Is there a gap in a four-state chain with the move 10 ↔ 23?

Each site of an infinite chain has the states |0⟩, |1⟩, |2⟩, |3⟩, and H = Σhᵢ, where hᵢ acts on 2 consecutive sites as P₁ + 2P₂, with orthogonal projectors on
P₁: 3|10⟩ − |23⟩
P₂: the span of |01⟩, |33⟩
Bound Δ, the infimum of the positive spectrum over all finite defects and domain walls between zero-energy states.

All bounds are rounded outwards (lower ones down, upper ones up). The percentage width comes from the printed bounds.

The moves conserve the counts N(1) + N(2) and N(1) + N(3). Up to period 3, the repeating patterns on which no term acts are 0, 1, 2, 02, 03, 12, 13, 002, 003, 022, 032, 112, 113, 122 and 132.

Upper bounds. H maps a finite defect in such patterns only to other shapes and positions of it, and any positive level among these is at least Δ. A search of thousands of defects for low levels gave these examples:
- …111 000… and …111 23 000… form a closed class, which stays in place. On it 10H = [[9,−3], [−3,1]]. Here there is 1 zero mode, and the next level is 1.
- …000 1 000… and …000 23 000… form a closed class, which stays in place. On it 10H = [[29,−3], [−3,1]]. Here the lowest level is (15 − √205)/10 ≤ 0.06822.
- …111 01 000…, …111 231 000…, …111 023 000… and …111 2323 000… form a closed class, which stays in place. On it 10H = [[38,−3,−3,0], [−3,10,0,−3], [−3,0,10,−3], [0,−3,−3,2]]. Here the lowest level is at most 0.009187, a root of 25x³ − 125x² + 110x − 1.

On 3 sites, h₁+h₂ splits the strings on which it acts into connected classes:
001 (and 10 more with this spectrum): 2
010 023 (and 1 more with this spectrum): [[29,−3], [−3,1]]/10, characteristic polynomial 5x² − 15x + 1, eigenvalues (15 − √205)/10, (15 + √205)/10
100 230 (and 4 more with this spectrum): [[9,−3], [−3,1]]/10, eigenvalues 0, 1
103 233: [[9,−3], [−3,21]]/10, characteristic polynomial 5x² − 15x + 9, eigenvalues (15 − 3√5)/10, (15 + 3√5)/10
333: 4

Lower bounds. Let εₘ be the least nonzero level of m consecutive terms with open ends. Terms more than 1 apart commute, so their products are ≥ 0, and ‖h‖ ≤ 2. Squaring the block and adding its translates, as Knabe did, then gives Δ ≥ (mεₘ − 2)/(m − 1), which no length below makes positive. More flexibly, a semidefinite program makes Σᵢⱼhᵢhⱼ/(m − |i − j|) − γΣhᵢ/m + Y⊗1 − 1⊗Y ≥ 0 on the block, where Y acts on the excited states of m − 1 terms, within each class of strings that they connect. Over all translates Y cancels and only distant products are missing, so H² ≥ γH and Δ ≥ γ.
m | largest matrix | εₘ ≥ | in the class of | unknowns in Y | γ | seconds
2 | 2 | 0.0682 | 010 | 3 | fails (≈ −1.2) | 0.02
3 | 4 | 0.00918 | 1010 | 26 | fails (≈ −0.22) | 0.07
4 | 4 | 0.00918 | 10100 | 156 | fails (≈ −0.025) | 0.2
5 | 8 | 0.00918 | 021010 | 814 | 0.009166 | 9

What mattered at m = 5. Each version of that inequality is limited by a worst block state (uncertified), whose products at distance 0, 1, … add up to about the best γ, in units of its energy. With Y = 0 it has 13, 24, 23, 25, 15% of its energy on successive terms (averaged over degenerate states), whereas Y forces equal shares.
version | % of its energy in the leading parts of h | products by distance | γ
Y = 0 | P₁: 64, P₂: 36 | 1.357, −1.607, ≈0, ≈0, ≈0 | none
no products beyond distance 1 | P₁: 62, P₂: 38 | 1.379, −1.868 | none
full | P₁: 54, P₂: 46 | 1.4553, −1.8212, 0.3737, 0.0010, 0.0003 | 0.009166

So 0.009166 ≤ Δ ≤ 0.009187, a width of 0.23% of the upper bound.